Spectral gap of a quantum graph with nine vertices and twelve wires

The wires are AB, AG, BD, CE, CF, DF, EF of length 1; AH, BC, BE, DG, GI of length 3. The Hamiltonian is −d²/dx², with ψ continuous and outgoing slopes that add up to zero at each vertex, so λ₁ = 0. Bound the gap λ₂. How far does it fall when a wire is cut at its midpoint?

Bounds are rounded outwards (lower ones down, upper ones up). Percentages and ratios come from the printed bounds.

Cutting AH or GI disconnects the graph, so rearrangement compares it only with an interval of the same length 22 (Nicaise): λ₂ ≥ π²/484 ≥ 0.0203.

From above, take ψ linear on each wire, with A = 3, B = −2, C = −6, D = −3, E = −6, F = −5, G = 5, H = 7, I = 12.

wire | ℓ | ∫ψ′² | ∫ψ | ∫ψ²
AB | 1 | 25 | 1/2 | 7/3
AG | 1 | 4 | 4 | 49/3
AH | 3 | 16/3 | 15 | 79
BC | 3 | 16/3 | −12 | 52
BD | 1 | 1 | −5/2 | 19/3
BE | 3 | 16/3 | −12 | 52
CE | 1 | 0 | −6 | 36
CF | 1 | 1 | −11/2 | 91/3
DF | 1 | 4 | −4 | 49/3
DG | 3 | 64/3 | 3 | 19
EF | 1 | 1 | −11/2 | 91/3
GI | 3 | 49/3 | 51/2 | 229
all | 22 | 269/3 | 1/2 | 569

With its mean removed, λ₂ ≤ (269/3)/(569 − (1/2)²/22) = 23672/150213 ≤ 0.1576.

On all such functions, ∫ψ′² − 0.15∫ψ² has the diagonal (2.083, 2.267, 2.083, 2.083, 2.083, 2.85, 1.317, 0.1833, 0.1833) and the off-diagonals −1.025 for ℓ = 1 and −0.4083 for ℓ = 3. Of its pivots 2.08, 1.76, 1.99, 1.46, 1.26, −1.42, 1.17, 0.101, 0.022, one is negative, so these functions' gap exceeds 0.15. The rest of a general ψ vanishes at the vertices, adds its energy without a cross term, and costs at least π²/9. By Cauchy–Schwarz, 1/λ₂ ≤ 1/0.15 + 9/π², so λ₂ ≥ 0.1319. Dividing the wires into equal elements, the same two arguments give:

length | nodes | lower | upper | width/upper | time
1 | 19 | 0.1429 | 0.1451 | 1.5% | 2 ms
1/2 | 41 | 0.14319 | 0.14372 | 0.37% | 3 ms
1/4 | 85 | 0.14326 | 0.14340 | 0.098% | 7 ms
1/8 | 173 | 0.143280 | 0.143314 | 0.024% | 20 ms

On a wire of length ℓ, a solution of energy k² is fixed by its end values, which allows an exact count. The number of levels below k² is Σ⌊kℓ/π⌋ plus the number of negative Gaussian pivots of the vertex matrix with diagonal Σ cot kℓ and off-diagonals −1/sin kℓ.

Here every kℓ is below π, so only the pivots count.

k | pivots, A to I | count
0.37853 | 5.49, 4.63, 5.23, 3.83, 3.28, −4.03, 3.04, 0.235, 1.8×10⁻⁵ | 1
0.37854 | 5.49, 4.63, 5.23, 3.83, 3.28, −4.03, 3.03, 0.235, −7.5×10⁻⁵ | 2

The count alone gives 0.1432849 ≤ λ₂ ≤ 0.1432926, and its lower bound is 7.1 times the first one.

A cut only removes a constraint, so it cannot raise λ₂. The same count is repeated for each wire that lies on a loop.

cut | trial ψ at its vertices | new λ₂ ≥ | new λ₂ ≤ | change of midpoint
DG | −3, 5 | 0.091711 | 0.091712 | −36%
AB | 3, −2 | 0.050805 | 0.050807 | −65%
BC | −2, −6 | 0.12785 | 0.12786 | −11%
BE | −2, −6 | 0.12785 | 0.12786 | −11%
AG | 3, 5 | 0.068553 | 0.068554 | −52%
DF | −3, −5 | 0.10412 | 0.10413 | −27%
BD | −2, −3 | 0.14195 | 0.14196 | −0.93%
CF | −6, −5 | 0.14104 | 0.14105 | −1.6%
EF | −6, −5 | 0.14104 | 0.14105 | −1.6%
CE | −6, −6 | 0.14328 | 0.14329 | unresolved

Among these, the largest fall is 65%, for AB.